A two-dimensional donor in a 135° sector with a Neumann wall: Temple and Lehmann bounds

In effective atomic units, H = −½∇² − 2/r acts in the 2D continuum region r < 1, 0 < φ < 3π/4, with ∂ψ/∂r = 0 at r = 1 and ψ = 0 on the flat part of the boundary. The wave function is regular at r = 0. Enclose E, the lowest level with the angular factor sin(4φ/3). Levels are counted within that sector.

Bounds, including intermediate ones, are rounded outwards (lower ones down, upper ones up). Gaps and percentages come from the printed numbers.

If E < ρ ≤ E₂, the second level, then (H − E)(H − ρ) ≥ 0. That gives Temple's E ≥ ⟨H⟩ − variance/(ρ − ⟨H⟩) whenever ⟨H⟩ < ρ. A polynomial with one node whose local energy Hψ/ψ is proved to exceed 12.3 shows that E₂ does too. Rounding down, take ρ = 12.

The angular factor is an eigenfunction of the angular Laplacian with eigenvalue −16/9. Put r = x and write the radial function as r^(4/3) f(x). On 0 < x < 1,
  Hf = [−3x f″ − 11f′ − 12f]/(6x).
The measure is x^(11/3) dx, and f needs f′(1) = −(4/3)f(1). The first three basis functions are
  f₁ = 7 − 4x,  Hf₁ = −(20/3)/x + 8
  f₂ = 10x − 7x²,  Hf₂ = −(55/3)/x + 38/3 + 14x
  f₃ = 13x² − 10x³,  Hf₃ = −182/3 + 59x + 20x²
i, j | ⟨fᵢ, fⱼ⟩ | ⟨fᵢ, Hfⱼ⟩ | ⟨Hfᵢ, Hfⱼ⟩
1, 1 | 513/170 | −864/1309 | 298/231
1, 2 | 20763/7820 | −198/595 | 33631/7854
2, 2 | 1431/598 | 1017/1610 | 224827/14280
1, 3 | 14067/5980 | −252/1955 | 22706/3927
2, 3 | 37449/17342 | 30618/25415 | 927712/41055
3, 3 | 459/232 | 182727/86710 | 11437507/304980

Alone, f₁ has ⟨H⟩ = −320/1463 ≈ −0.218729 and variance 0.379658. Subtracting 0.379658/12.2187 ≈ 0.031072 gives E ≥ −0.2499.
The 2×2 secular equation ε² − 12.2072ε − 3.07641 ≈ 0 has roots −0.24701 and 12.455 (rounded up), so E ≤ −0.24701. Lehmann's vector, which maximizes the Temple bound, is near
  f = 4f₁ − f₂ = 28 − 26x + 7x²,
  Hf = −(25/3)/x + 58/3 − 14x,
with ⟨H⟩ ≈ −0.246884 and variance 0.01137. Subtracting 0.01137/12.25 ≈ 0.000928 gives E ≥ −0.247812.
The 3×3 secular equation ε³ − 48.8141ε² + 443.209ε + 112.587 ≈ 0 has roots −0.24725, 12.431 and 36.631 (rounded up), so E ≤ −0.24725. Lehmann's vector is near
  f = 50f₁ − 18f₂ + 3f₃ = 350 − 380x + 165x² − 30x³,
  Hf = −(10/3)/x − 10 − 75x + 60x²,
with ⟨H⟩ ≈ −0.2471822 and variance 9.919e-4. Subtracting 9.919e-4/12.25 ≈ 0.0000810 gives E ≥ −0.2472632.

More polynomials close the gap, which is given relative to Δ = E₂ − E ≈ 12.6:
functions | Ritz upper | Temple with Ritz's vector | Lehmann lower | gap/Δ | seconds
1 | −0.218 | −0.250 | −0.250 | 0.0025 | 0.001
2 | −0.24701 | −0.24783 | −0.24782 | 6.4e-5 | 0.003
3 | −0.2472598 | −0.2472666 | −0.2472629 | 2.5e-7 | 0.004
4 | −0.247260754 | −0.247260782 | −0.247260778 | 1.9e-9 | 0.004

At ρ = 12, raising the lower bound from −0.2472629 to −0.247260778 closes 68% of the 3-function gap.

The sector's lowest level of H + g/r is concave in g, with slope ⟨1/r⟩. Local-energy bounds put it above −0.10408 at g = 0.1, above −0.39087 at g = −0.1 and below −0.24726 at g = 0. The two chords give 1.4318 ≤ ⟨1/r⟩ ≤ 1.4361.